Is there a gap in a qubit chain with the moves 001 ↔ 010 and 011 ↔ 101?

Each site of an infinite chain has the states |0⟩, |1⟩, and H = Σhᵢ, where hᵢ acts on 3 consecutive sites as P₁ + P₂, with orthogonal projectors on
P₁: 3|001⟩ − 2|010⟩
P₂: 2|011⟩ − 3|101⟩
Bound Δ, the infimum of the positive spectrum over all finite defects and domain walls between zero-energy states.

All bounds are rounded outwards (lower ones down, upper ones up). The percentage width comes from the printed bounds, as does the percentage after “at least”, which is rounded down.

The moves conserve the count N(1). Up to period 3, the repeating patterns on which no term acts are 0 and 1.

Upper bounds. H maps a finite defect in such patterns only to other shapes and positions of it, and any positive level among these is at least Δ (z is the Bloch phase per step, tried at ±1). A search of hundreds of defects for low levels gave this example:
- …000 1 000… only hops, in steps of 1. On it 13H = 13 − 6z − 6z⁻¹. At z = 1 this is 1/13.

On 4 sites, h₁+h₂ splits the strings on which it acts into connected classes:
0001 0010 0100 (and 2 more with this spectrum): [[9,−6,0], [−6,13,−6], [0,−6,4]]/13, eigenvalues 0, 7/13, 19/13
0011 0101: [[13,−12], [−12,13]]/13, eigenvalues 1/13, 25/13

On 5 sites, h₁+h₂+h₃ has these classes:
00001 00010 00100 01000 (and 3 more with this spectrum): [[9,−6,0,0], [−6,13,−6,0], [0,−6,13,−6], [0,0,−6,4]]/13, characteristic polynomial x(x − 1)(169x² − 338x + 97), eigenvalues 0, (13 − 6√2)/13, 1, (13 + 6√2)/13
00011 00101 00110 01001 01010 (and 1 more with this spectrum): [[13,−12,0,0,0], [−12,22,0,−6,0], [0,0,13,0,−12], [0,−6,0,13,−6], [0,0,−12,−6,17]]/13, eigenvalues 0.0641, 0.314, 1, 2.16, …

A short certificate, checked exactly, is M = 0.04{h₁,h₂} + 0.17{h₂,h₃} + 0.4{h₃,h₄} + 0.39{h₄,h₅} + 0.1{h₁,h₃} + 0.35{h₂,h₄} + 0.55{h₃,h₅} + 0.2{h₁,h₄} + 0.8{h₂,h₅} + {h₁,h₅} + 0.02h₁ + 0.1h₂ + 0.26h₃ + 0.38h₄ + 0.18h₅ ≥ 0, with h² = h. The anticommutators have total weight 1 at each distance up to 4, as in H², and farther terms commute and have products ≥ 0. So the translates of M add up to at most H² − 0.06H, and Δ ≥ 0.06.

Lower bounds. Let εₘ be the least nonzero level of m consecutive terms with open ends. Terms more than 2 apart commute, so their products are ≥ 0, and ‖h‖ ≤ 1. Squaring the block and adding its translates, as Knabe did, then gives Δ ≥ (mεₘ − 2²)/(m − 2), which no length below makes positive. More flexibly, a semidefinite program makes Σᵢⱼhᵢhⱼ/(m − |i − j|) − γΣhᵢ/m + Y⊗1 − 1⊗Y ≥ 0 on the block, where Y acts on the excited states of m − 1 terms, within each class of strings that they connect. Over all translates Y cancels and only distant products are missing, so H² ≥ γH and Δ ≥ γ.
m | largest matrix | εₘ ≥ | in the class of | unknowns in Y | γ | seconds
3 | 5 | 0.0640 | 00011 | 12 | fails (≈ −0.26) | 0.02
4 | 9 | 0.0574 | 000011 | 54 | 0.0769230 | 0.08
5 | 14 | 0.0539 | 0000011 | – | not run | 0.01
6 | 28 | 0.0520 | 00000011 | – | not run | 0.03
7 | 48 | 0.0510 | 000000011 | – | not run | 0.05
8 | 90 | 0.0503 | 0000000011 | – | not run | 0.09
9 | 165 | 0.0500 | 00000000011 | – | not run | 0.2

What mattered at m = 4. Each version of that inequality is limited by a worst block state (uncertified), whose products at distance 0, 1, … add up to about the best γ, in units of its energy. With Y = 0 it has 54, 35, 10, 1% of its energy on successive terms (averaged over degenerate states), whereas Y forces equal shares.
version | % of its energy in the leading parts of h | products by distance | γ
Y = 0 | P₁: 53, P₂: 47 | 1.000, −0.842, −0.472, 0.004 | none
no products beyond distance 2 | P₁: 76, P₂: 24 | 1.000, −0.631, −0.510 | none
full | P₁: 51, P₂: 49 | 1.0000, −0.9231, ≈0, ≈0 | 0.0769230

So 0.0769230 ≤ Δ ≤ 1/13, a width of under 0.001% of the upper bound. The level ε₉ ≤ 0.0501, with 28, 44, 16, 7, 3, 1, 1, <1, <1% of its energy on successive terms (averaged over its degenerate states), lies at least 34% below Δ: the ends put it inside the bulk gap.